Bazley's projection for a perturbed Coulomb problem in two dimensions

(a) A particle in two dimensions has H = −∇² + V with V = V₀ + P, V₀ = −1/r and P = r/5 (ħ²/2m = 1). E₀ is its lowest energy. Bound E₀ from below using only matrix elements of 1/P.
(b) As in (a), with P = 2r/5.
(c) As in (a), with P = 6r/5.

Bounds are rounded outwards (lower ones down, upper ones up). Gaps and percentages come from the rounded numbers as printed.

(a) The ground state has no node, so work among radial states. Here ∇²ψ = ψ″ + ψ′/r, with weight r.

With V₀ alone the levels are eₙ = −1/(2n + 1)², so E₀ ≥ −1. As P > 0, Cauchy–Schwarz gives P ≥ Σ|φᵢ⟩(M⁻¹)ᵢⱼ⟨φⱼ| over the first few eigenfunctions, with Mᵢⱼ = (φᵢ, φⱼ/P). This leaves all other levels unmoved. Here 1/P = 5/r. In units of ‖φ₀‖², the weighted integral of rⁿe^(−kr) is 4(n + 1)!/k^(n + 2).

Start with φ₀ = e^(−r):
  M₀₀ = ∫(5/r)e^(−2r) = 10
The lowest level moves to −1 + 1/10 = −9/10, which is under e₁ = −1/9 and so bounds E₀.

Add φ₁ = (1 − 2r/3)e^(−r/3), of energy −1/9 and squared norm 27:
  M₀₁ = ∫(5/r − 10/3)e^(−4r/3) = 15 − 15/2 = 15/2
  M₁₁ = ∫(5/r − 20/3 + 20r/9)e^(−2r/3) = 30 − 60 + 60 = 30
On this span the operator is diag(e) + M⁻¹diag(‖φ‖²) = [[−57/65, −54/65], [−2/65, 583/585]]. Its characteristic equation 2925E² − 350E − 2631 = 0 has no root below −0.891, which is under e₂ = −1/25 and so bounds E₀.

Upper bound. Take ψ = φ = e^(−r). Averaging over the normalized φ², ⟨rⁿ⁺¹⟩/⟨rⁿ⟩ = (n + 2)/2, so ⟨1/r⟩ = 2 and ⟨r⟩ = 1. Then
  norm = 1
  kinetic = 1
  potential = ⟨r/5 − 1/r⟩ = 1/5 − 2 = −9/5
and E₀ ≤ (1 − 9/5) = −4/5 = −0.8.

So −0.891 ≤ E₀ ≤ −0.800, a gap of 48% of the shift that P causes (0.189). Numerically (uncertified) E₀ ≈ −0.8115. On the same scale the lower bounds −1.000, −0.900 and −0.891 miss it by 100%, 47% and 42%, and the upper by 6.1%.

(b) With V₀ alone the levels are eₙ = −1/(2n + 1)², so E₀ ≥ −1. Here 1/P = 5/(2r).

Start with φ₀ = e^(−r):
  M₀₀ = ∫(5/(2r))e^(−2r) = 5
The lowest level moves to −1 + 1/5 = −4/5, which is under e₁ = −1/9 and so bounds E₀.

Add φ₁ = (1 − 2r/3)e^(−r/3), of energy −1/9 and squared norm 27:
  M₀₁ = ∫(5/(2r) − 5/3)e^(−4r/3) = 15/2 − 15/4 = 15/4
  M₁₁ = ∫(5/(2r) − 10/3 + 10r/9)e^(−2r/3) = 15 − 30 + 30 = 15
On this span the operator is diag(e) + M⁻¹diag(‖φ‖²) = [[−49/65, −108/65], [−4/65, 1231/585]]. Its characteristic equation 2925E² − 3950E − 4939 = 0 has no root below −0.79, which is under e₂ = −1/25 and so bounds E₀.

Upper bound. Take ψ = (1 + r/2)φ with φ = e^(−3r/2). Averaging over the normalized φ², ⟨rⁿ⁺¹⟩/⟨rⁿ⟩ = (n + 2)/3, so ⟨1/r⟩ = 3, ⟨r⟩ = 2/3, ⟨r²⟩ = 2/3 and ⟨r³⟩ = 8/9. Then
  norm = ⟨r²/4 + r + 1⟩ = 1/6 + 2/3 + 1 = 11/6
  kinetic = ⟨9r²/16 + 3r/2 + 1⟩ = 3/8 + 1 + 1 = 19/8
  potential = ⟨r³/10 + 2r²/5 + 3r/20 − 1 − 1/r⟩ = 4/45 + 4/15 + 1/10 − 1 − 3 = −319/90
and E₀ ≤ (19/8 − 319/90)/(11/6) = −421/660 < −0.6378.

So −0.7900 ≤ E₀ ≤ −0.6378, a gap of 42% of the shift that P causes (0.361). Numerically (uncertified) E₀ ≈ −0.63880. On the same scale the lower bounds −1.0000, −0.8000 and −0.7900 miss it by 100%, 45% and 42%, and the upper by 0.28%.

(c) With V₀ alone the levels are eₙ = −1/(2n + 1)², so E₀ ≥ −1. Here 1/P = 5/(6r).

Start with φ₀ = e^(−r):
  M₀₀ = ∫(5/(6r))e^(−2r) = 5/3
The lowest level moves to −1 + 3/5 = −2/5, which is under e₁ = −1/9 and so bounds E₀.

Add φ₁ = (1 − 2r/3)e^(−r/3), of energy −1/9 and squared norm 27:
  M₀₁ = ∫(5/(6r) − 5/9)e^(−4r/3) = 5/2 − 5/4 = 5/4
  M₁₁ = ∫(5/(6r) − 10/9 + 10r/27)e^(−2r/3) = 5 − 10 + 10 = 5
On this span the operator is diag(e) + M⁻¹diag(‖φ‖²) = [[−17/65, −324/65], [−12/65, 3823/585]]. Its characteristic equation 2925E² − 18350E − 7691 = 0 has no root below −0.4, which is under e₂ = −1/25 and so bounds E₀.

Upper bound. Take ψ = (1 + r)φ with φ = e^(−2r). Averaging over the normalized φ², ⟨rⁿ⁺¹⟩/⟨rⁿ⟩ = (n + 2)/4, so ⟨1/r⟩ = 4, ⟨r⟩ = 1/2, ⟨r²⟩ = 3/8 and ⟨r³⟩ = 3/8. Then
  norm = ⟨r² + 2r + 1⟩ = 3/8 + 1 + 1 = 19/8
  kinetic = ⟨4r² + 4r + 1⟩ = 3/2 + 2 + 1 = 9/2
  potential = ⟨6r³/5 + 12r²/5 + r/5 − 2 − 1/r⟩ = 9/20 + 9/10 + 1/10 − 2 − 4 = −91/20
and E₀ ≤ (9/2 − 91/20)/(19/8) = −2/95 < −0.021.

So −0.400 ≤ E₀ ≤ −0.021, a gap of 39% of the shift that P causes (0.971). Numerically (uncertified) E₀ ≈ −0.0290. On the same scale the lower bounds −1.000, −0.400 and −0.400 miss it by 100%, 38% and 38%, and the upper by 0.82%.